Partition function of an Ising spin glass on the complete bipartite graph K(4,4)

Spins σ = ±1 on sites a to h have H = −ΣJσσ′ over 16 bonds.
J = 1: ag, ah, be, bf, ce, cf, ch, de, df
J = −1: ae, af, bg, bh, cg, dg, dh
Bound ln Z at kT = 2.

Bounds are rounded outwards (lower ones down, upper ones up), and the gaps between them come from the printed numbers.

As a trial state, keep only the tree ae, be, bh, cg, de, df, dg. Correlations multiply along it, with t = tanh(1/2) = 0.4621, so the other bonds' J⟨σσ⟩ are: af via ed, t³; ag via ed, t³; ah via eb, t³; bf via ed, t³; bg via ed, t³; ce via gd, t³; cf via gd, t³; ch via gdeb, −t⁵; dh via eb, t³. Gibbs–Bogoliubov adds (8t³ − t⁵)/T to 8 ln 2 + 7 ln cosh(1/2), so ln Z ≥ 6.770. Retuning the tree's correlations gives 8.014, with de moving most, to 0.99.

If a random tree contains each bond with probability ρ, then H is the mean of tree models with couplings J/ρ, and convexity bounds ln Z from above. With the three trees
af, ah, be, bg, bh, cg, dh
ae, ag, bg, ce, cf, de, dh
ae, be, bf, ce, ch, df, dg
equally likely, ln Z ≤ 8 ln 2 + (10/3) ln cosh(3/4) + (11/3) ln cosh(3/2) ≤ 9.543. Over all 4,096 spanning trees, ρ is the effective resistance: 7/16 on every bond. That gives 9.372.

Any n sites can hold Σρ ≤ n − 1, and within that limit the best ρ evens out |J|/ρ. The densest part is the whole graph, with Σ|J| = 16 for seven tree bonds. So ln Z ≤ 8 ln 2 + 7 ln cosh(8/7) ≤ 9.372, whatever the signs.

Splitting Z by the relative signs of some spins merges them into one, which feels the sum of their fields. Each line bounds one branch's ln Z with its own best ρ, after any constant ΣJσσ′/T among the merged spins.
a = c: field 2h; 7 ln 2 + ln cosh(1) + 5 ln cosh(4/5) ≤ 6.740
a = −c: field −2e − 2f + 2g; 7 ln 2 + 5 ln cosh(6/5) + ln cosh(1) ≤ 8.255
a = c = b: field e + f − g + h; 6 ln 2 + 5 ln cosh(4/5) ≤ 5.613
a = c = −b: field −e − f + g + 3h; 6 ln 2 + ln cosh(3/2) + 4 ln cosh(7/8) ≤ 6.383
a = −c = b: field −e − f + g − h; 6 ln 2 + 5 ln cosh(4/5) ≤ 5.613
a = −c = −b: field −3e − 3f + 3g + h; 6 ln 2 + 4 ln cosh(3/2) + ln cosh(1) ≤ 8.015
a = c = b = d: field 2e + 2f − 2g; 5 ln 2 + 3 ln cosh(1) ≤ 4.768
a = c = b = −d: field 2h; 5 ln 2 + ln cosh(1) ≤ 3.900
a = c = −b = d: field 2h; 5 ln 2 + ln cosh(1) ≤ 3.900
a = c = −b = −d: field −2e − 2f + 2g + 4h; 5 ln 2 + ln cosh(2) + 3 ln cosh(1) ≤ 6.093
a = −c = b = d: field −2h; 5 ln 2 + ln cosh(1) ≤ 3.900
a = −c = b = −d: field −2e − 2f + 2g; 5 ln 2 + 3 ln cosh(1) ≤ 4.768
a = −c = −b = d: field −2e − 2f + 2g; 5 ln 2 + 3 ln cosh(1) ≤ 4.768
a = −c = −b = −d: field −4e − 4f + 4g + 2h; 5 ln 2 + 3 ln cosh(2) + ln cosh(1) ≤ 7.875
The table sums Z over the branches, giving each its own retuned tree for the lower bound. The spins are picked greedily for the upper bound, in an untimed search. Gaps are relative to ln Z − 8 ln 2, which by enumeration is 2.636.
spins merged | ln Z ≥ | ln Z ≤ | gap | time
ac | 8.104 | 8.454 | 13% | 0.05 s
acb | 8.137 | 8.335 | 7.5% | 0.1 s
acbd | 8.181 | 8.182 | 0.038% | 0.01 s

Of 36 rings of 4 bonds, 9 are frustrated. Enumeration gives the levels −14 (×2), −10 (×4), −6 (×24), −2 (×98), … and ln Z = 8.181. Bethe's choice ρ = 1 gives 7.467, which the bounds already show to be too low. At other temperatures, without branching, ln Z is bounded as follows.
T | tree ≥ | exact | reweighted ≤
8 | 5.60 | 5.67 | 5.83
4 | 5.80 | 6.11 | 6.64
1 | 14.72 | 14.73 | 16.77
1/2 | 28.69 | 28.69 | 32.70